Rydberg blockade on a 19-site patch of the triangular lattice, at detuning Δ = 0

19 atoms sit on a triangular grid of spacing 1 (dots are empty):
   1   2   3   .
 4   5   6   7
   .   8   9  10
 .   .  11  12
  13  14  15   .
16  17  18   .
   .  19   .   .
A radius of 1.3 blockades 37 pairs. No such pair may be doubly excited. In units of half the Rabi frequency, H = −Σ σˣᵢ − Δk on the allowed configurations, where k counts excited atoms and Δ = 0. Bound the lowest energy E₀.

Bounds, including those on Hψ/ψ, ⟨k⟩ and the cliques' levels, are rounded outwards (lower ones down, upper ones up). Widths come from the printed bounds.

Keeping the blockade only inside the cliques {1,4,5}, {2,3,6}, {7}, {8}, {9,10,12}, {11,14,15}, {13,16}, {17,18,19} enlarges the space, which can only lower the energy. Each clique is then a superatom whose drive grows as √size, with lowest level −√3 > −1.733, −√2 > −1.415 and −√1 = −1, so E₀ ≥ −5×1.733 − 1.415 − 2×1 = −12.08.

Off-diagonal elements are ≤ 0, so E₀ ≥ min Hψ/ψ for any ψ > 0 (Barta). The N(k) configurations with k excitations leave at most F(k) atoms free to be excited. Take ψ = 0.65ᵏ. Then Hψ/ψ (last column) is lowest for an excited set that leaves the most free:
k | N | such a set | its free atoms | F | −k/0.65 − 0.65F ≥
0 | 1 | {} | {1…19} | 19 | −12.35
1 | 19 | {4} | {2,3,6…19} | 16 | −11.94
2 | 134 | {16,19} | {1…12,14,15} | 14 | −12.18
3 | 442 | {4,16,19} | {2,3,6…12,14,15} | 11 | −11.77
4 | 716 | {2,4,7,8} | {12…19} | 8 | −11.36
5 | 559 | {2,4,7,8,12} | {13,14,16,17,18,19} | 6 | −11.6
6 | 194 | {2,4,7,8,12,16} | {14,18,19} | 3 | −11.19
7 | 25 | {2,4,7,8,12,14,16} | {19} | 1 | −11.42
8 | 1 | {2,4,7,8,12,14,16,19} | {} | 0 | −12.31
So this ψ gives E₀ ≥ −12.35. From above, ψ = 0.55ᵏ weights the rows by N×0.3025ᵏ, mostly k = 0 (2.6%), k = 1 (14.8%), k = 2 (31.6%), k = 3 (31.5%), k = 4 (15.4%) and k = 5 (3.6%). The unrounded weights give ⟨k⟩ ≥ 2.550, so E₀ ≤ −(2/0.55)⟨k⟩ ≤ −9.27.

Now let ψ be any function of k. Barta gives E₀ ≥ −11.65 if every ratio r(k) = ψ(k+1)/ψ(k) has F(k)r(k) ≤ 11.65 − k/r(k−1). Rounding each down:
  r(0) = 11.65/19 → 0.613
  r(1) = (11.65 − 1/0.613)/16 → 0.626
  r(2) = (11.65 − 2/0.626)/14 → 0.603
  r(3) = (11.65 − 3/0.603)/11 → 0.606
  r(4) = (11.65 − 4/0.606)/8 → 0.631
  r(5) = (11.65 − 5/0.631)/6 → 0.621
  r(6) = (11.65 − 6/0.621)/3 → 0.662
  r(7) = (11.65 − 7/0.662)/1 → 1.075
and finally 11.65 − 8/1.075 ≈ 4.2 ≥ 0. This is a tridiagonal eigenproblem with squared off-diagonals (k+1)F(k) = 19, 32, 42, 44, 40, 36, 21, 8. Rayleigh's upper bound replaces F(k) by its mean (k+1)N(k+1)/N(k), giving 19, 2²×134/19 ≈ 28.2, 3²×442/134 ≈ 29.7, 4²×716/442 ≈ 25.9, 5²×559/716 ≈ 19.5, 6²×194/559 ≈ 12.5, 7²×25/194 ≈ 6.31, 8²×1/25 ≈ 2.56.

Barta's and Rayleigh's bounds, each optimized separately, with parameters counted after symmetry and widths relative to the 9.585 that driving provably gains:
  ψ(k), from the two tridiagonal eigenvalues (8 parameters): [−11.6403, −9.2968], 24%
  a factor per excited atom (19 parameters): [−11.2455, −9.5445], 18%
  × a function of k (26 parameters, 0.1 s): [−10.7221, −9.5522], 12%
  × a factor per free atom (42 parameters, 0.8 s): [−9.7499, −9.5821], 1.8%
  × pair factors at distance 2 in the blockade graph (76 parameters, 2 s): [−9.6897, −9.5833], 1.1%
  eigenvector (all 2091 configurations): [−9.5851, −9.5850]

Eigenvectors also give E₀ ≥ −8.9038 at Δ = −0.25 and −10.3508 at 0.25. By concavity in Δ, the ground state's ⟨k⟩ lies between 4(9.585 − 8.9038) = 2.7248 and 4(10.3508 − 9.585) = 3.0632.